Cutting a 10-site piece of the triangular lattice into fragments: lower bounds in the Hubbard model

The sites, with one orbital each, lie on a triangular grid:

 1   2   3
   4       5   6
     7   8   9
          10

The 14 nearest-neighbour bonds are 1–2–3, 5–6, 7–8–9–10, 1–4, 2–4, 3–5, 4–7, 5–8, 5–9, 6–9 and 8–10. The Hamiltonian is H = −t Σ hᵢⱼ + Σ εᵢnᵢ + U Σ nᵢ↑nᵢ↓, where hᵢⱼ = Σσ (c†ᵢσ cⱼσ + h.c.) hops along a bond. Here t = 1 and U = 8, so energies are in units of t. The site energy εᵢ is 1 on sites 3 and 7, and 0 elsewhere.

We bound E₀, the lowest energy of this finite lattice model with 12 electrons, using interacting pieces of at most five sites.

Bounds are rounded outwards (lower ones down, upper ones up). Gaps and percentages come from the printed numbers.

From above, the best determinant found, with Sᶻ = 1, gives 12.046 and a Lanczos vector of spin 0 over 44,100 determinants gives E₀ ≤ 11.165, with a hopping energy of −8.69. For a lower bound, put xᵢ = nᵢ − 1 and qᵢ = xᵢ²/2. Since Σxᵢ = 2, the on-site terms equal 8Σqᵢ + x₃ + x₇ + 10, and any multiple μ(Σxᵢ − 2) can be subtracted. If H is cut into pieces, E₀ is at least the sum of their lowest eigenvalues, each taken over all electron numbers N and spins S (Anderson's bound).

Start with the bonds. Each term is shared equally among those of the 14 pieces that contain it. Here μ = 4.2, which leaves a constant of 18.4. Like pieces share a row.

piece | how many | N, S | energy ≥
−h₁₂ + 4q₁ + (8/3)q₂ − 2.1x₁ − 1.4x₂ | 2 | 3, 1/2 | −1.084
−h₂₃ + (8/3)q₂ + 4q₃ − 1.4x₂ − 1.6x₃ | 2 | 2, 0 | −0.939
−h₂₄ + (8/3)(q₂ + q₄) − 1.4(x₂ + x₄) | 1 | 2, 0 | −1.071
−h₃₅ + 4q₃ + 2q₅ − 1.6x₃ − 1.05x₅ | 2 | 2, 0 | −1.016
−h₅₆ + 2q₅ + 4q₆ − 1.05x₅ − 2.1x₆ | 4 | 3, 1/2 | −1.076
−h₅₈ + 2(q₅ + q₈) − 1.05(x₅ + x₈) | 3 | 2, 0 | −1.237

So E₀ ≥ 18.4 − 2×1.084 − 2×0.939 − 1.071 − 2×1.016 − 4×1.076 − 3×1.237 = 3.236. The pieces' ground states disagree: ⟨q₂⟩ is 0.090 in {2, 3} but 0.246 in {1, 2} (the symmetry-averaged trial state has 0.156). Moving a little of a term to the piece where it contributes the higher energy raises the sum.

The next table tunes the shares, then adds a free-electron piece that spans the whole graph (its minimum is −Σ|one-electron levels|), and then lets overlapping pieces trade terms Sᵢ·Sⱼ, xᵢxⱼ and longer hops that cancel in the sum. Each entry has its own tuned μ. A piece that lies inside a larger one is dropped.

pieces | how many | sites in each | equal | tuned | free piece | trades | gap/hopping energy | seconds
bonds | 14 | 2 | 3.26 | 3.55 | 7.62 | 7.62 | 41% | 0.7
stars (a site and its neighbours) | 7 | 3–5 | 9.54 | 10.01 | 10.01 | 10.11 | 12% | 1.6
connected triples | 21 | 3 | 7.28 | 9.37 | 9.37 | 9.48 | 19% | 2.2
connected sets of four | 29 | 4 | 8.09 | 9.83 | 9.83 | 10.19 | 11% | 5.7

For the connected sets of four, the three steps remove 57%, 0% and 12% of the equal shares' gap.

Here is a whole certificate on the stars, with the shares from the column “tuned” rounded. Here μ = 2.8, which leaves a constant of 15.6. Copies are images under the symmetry (2↔4, 3↔7, 5↔8, 6↔10). A piece's slack is its mean in the symmetry-averaged trial state less its bound.

piece | copies | N, S | energy ≥ | slack
−0.6h₁₂ − 0.4h₁₄ − 0.25h₂₃ − 0.5h₂₄ + 4q₁ + 3.35q₂ + 0.55q₃ + 1.6q₄ − 1.4x₁ − 1.15x₂ + 0.05x₃ − 0.45x₄ | 2 | 4, 1 | −0.669 | 0.082
−0.75h₂₃ − 0.65h₃₅ + 3.05q₂ + 6.45q₃ + 2q₅ − 1.2x₂ − 1.65x₃ − 0.65x₅ | 2 | 4, 0 | −0.632 | 0.271
−0.35h₃₅ − 0.65h₅₆ − 0.45(h₅₈ + h₅₉) − 0.55h₆₉ − 0.2h₈₉ + q₃ + 4.55q₅ + 4.65q₆ + 0.8q₈ + 2.2q₉ − 0.2x₃ − 1.65x₅ − 1.45x₆ − 0.1x₈ − 0.65x₉ | 2 | 5, 1/2 | −0.967 | 0.211
−0.35(h₅₆ + h₅₉ + h₈₉ + h₈,₁₀) − 0.1h₅₈ − 0.45(h₆₉ + h₉,₁₀) + 0.65(q₅ + q₈) + 3.35(q₆ + q₁₀) + 3.6q₉ − 0.4(x₅ + x₈) − 1.35(x₆ + x₁₀) − 1.5x₉ | 1 | 6, 0 | −1.096 | 0.072

So E₀ ≥ 15.6 − 2×0.669 − 2×0.632 − 2×0.967 − 1.096 = 9.968. The slacks of all copies add up to 1.200, which is this certificate's gap up to rounding, and 45% of that lies in the piece on {2, 3, 5} and its image. The best entry in the table of all the cuts gives 10.19 ≤ E₀ ≤ 11.165.